Freezing one spin at a time: a lower bound for a 12-site piece of the triangular lattice in the Hubbard model

The sites, with one orbital each, lie on a triangular grid:

     1   2   3
   4   5   6
 7   8   9  10  11
              12

The 21 nearest-neighbour bonds are 1–2–3, 4–5–6, 7–8–9–10–11–12, 1–4, 1–5, 2–5, 2–6, 3–6, 4–7, 4–8, 5–8, 5–9, 6–9, 6–10 and 10–12. The Hamiltonian is H = −t Σ hᵢⱼ + U Σ nᵢ↑nᵢ↓, where hᵢⱼ = Σσ (c†ᵢσ cⱼσ + h.c.) hops along a bond. Here t = 1 and U = 8, so energies are in units of t.

We bound E₀, the lowest energy of this finite lattice model with 10 electrons, from below using only 12×12 matrices.

Bounds are rounded outwards (lower ones down, upper ones up), unless marked “about”. Gaps and percentages come from the printed numbers.

The one-electron levels are −4.042, −2.369, −1.871, −1, −0.404, 0.629, 1 (twice), 1.191, 1.713, 2 and 2.153, so 10 free electrons close a shell below a gap of 1.033. Minimizing the one-body part and the interaction separately gives about −19.37. From above, the best determinant found, with Sᶻ = 1, gives −7.848 and a Lanczos vector of spin 0 over 627,264 determinants gives E₀ ≤ −10.343, a correlation energy of 2.495.

Every multiplet has a state with five electrons of each spin. Write H = H↑ + H↓, where H↑ has the up spins' one-body terms and half of the interaction. The down electrons don't move in H↑ (a Falicov–Kimball model), so its minimum is found by freezing them on five sites, raising those by 4, and filling the lowest five levels. H↓ has the same minimum. There are 792 patterns, in 582 symmetry classes, and all were bounded in interval arithmetic in 0.02 s. These are the lowest eight and the highest two. A bond is cut if just one of its ends holds a frozen electron.

frozen on | equivalent patterns | bonds cut | moving electrons there | energy ≥
{2, 4, 5, 7, 11} | 2 | 12 | 0.44 | −5.6457
{2, 4, 7, 9, 11} | 2 | 14 | 0.39 | −5.6366
{2, 4, 9, 11, 12} | 1 | 14 | 0.40 | −5.6318
{2, 4, 6, 11, 12} | 1 | 13 | 0.43 | −5.6182
{2, 5, 7, 10, 11} | 2 | 14 | 0.44 | −5.6137
{3, 5, 8, 10, 11} | 2 | 14 | 0.44 | −5.6099
{1, 3, 6, 8, 11} | 2 | 14 | 0.39 | −5.6029
{3, 5, 7, 9, 11} | 2 | 14 | 0.37 | −5.5983
{1, 2, 5, 6, 9} | 1 | 8 | 0.62 | −4.3296
{1, 4, 5, 7, 8} | 1 | 5 | 0.45 | −4.3267

With {2, 4, 5, 7, 11} frozen, the filled levels are −3.017, −1.380, −1.013, −0.490 and 0.254, and the next is 1.481. Before rounding, the filled levels add up to the table's first energy, so E₀ ≥ 2×(−5.6457) = −11.2914. That closes 89% of the distance from −19.37 to the upper bound and leaves 38% of the correlation energy.

Nothing yet makes the frozen and the moving electrons share one density, as the two spins do at Sᶻ = 0 in any multiplet. Adding Σ wᵢ(nᵢ↑ − nᵢ↓) to H↑ and subtracting it from H↓ leaves H unchanged, and keeps the halves mirror images. A moving electron now pays wᵢ and a frozen one −wᵢ. The table gives mean densities per spin and site for the pattern above, each rounded on its own, and tuned values of w, with w₁ = 0.

equivalent sites | frozen | moving | trial state | w
1 | 0 | 0.84 | 0.43 | 0
2 | 1 | 0.11 | 0.43 | −0.03
3 | 0 | 0.75 | 0.46 | −0.06
4 | 1 | 0.10 | 0.38 | −0.05
5 | 1 | 0.12 | 0.38 | 0
6 | 0 | 0.49 | 0.39 | 0
7 | 1 | 0.05 | 0.46 | −0.1
8 | 0 | 0.76 | 0.42 | −0.07
9 | 0 | 0.51 | 0.42 | 0.03
10 | 0 | 0.49 | 0.38 | −0.02
11, 12 | 1/2 | 0.39 | 0.44 | −0.22

lowest patterns now | bonds cut | filled levels' sum ≥ | Σw over the pattern | energy ≥
{3, 4, 5, 10, 11} | 14 | −5.9184 | −0.35 | −5.5684
{2, 3, 4, 9, 10} | 14 | −5.6976 | −0.13 | −5.5676
{2, 4, 7, 9, 11} | 14 | −5.9361 | −0.37 | −5.5661
{1, 2, 8, 9, 11} | 13 | −5.8541 | −0.29 | −5.5641
{1, 4, 6, 8, 11} | 14 | −5.9032 | −0.34 | −5.5632
{3, 5, 7, 9, 11} | 14 | −5.9102 | −0.35 | −5.5602

So E₀ ≥ 2×(−5.5684) = −11.1368, and the gap shrinks by 16%, to 32% of the correlation energy. For other U and electron numbers N the same steps give:

U | N | a lowest pattern at w = 0 | bonds cut | E₀ ≥ | with tuned w | E₀ ≤ (determinant)
−4 | 10 | {1, 3, 7, 9, 11} | 13 | −31.344 | −30.809 | −28.495
0.5 | 10 | {4, 5, 8, 10, 11} | 12 | −18.482 | −18.369 | −18.308
2 | 10 | {4, 5, 6, 8, 11} | 13 | −16.190 | −15.865 | −15.134
4 | 10 | {4, 5, 6, 8, 11} | 13 | −13.882 | −13.589 | −11.293
16 | 10 | {1, 3, 5, 7, 11} | 13 | −9.394 | −9.168 | −5.647
8 | 4 | {3, 7} | 4 | −12.407 | −11.700 | −10.481
8 | 6 | {3, 11, 12} | 4 | −14.817 | −13.930 | −11.113
8 | 8 | {3, 5, 7, 11} | 12 | −14.324 | −13.588 | −10.232
8 | 12 | {2, 4, 6, 8, 9, 11} | 15 | −6.763 | −6.357 | −3.684
8 | 14 | {1, 2, 4, 5, 6, 9, 10} | 8 | 4.038 | 5.274 | 8.788
8 | 16 | {1, 2, 4, 5, 6, 8, 9, 10} | 6 | 19.168 | 20.372 | 22.718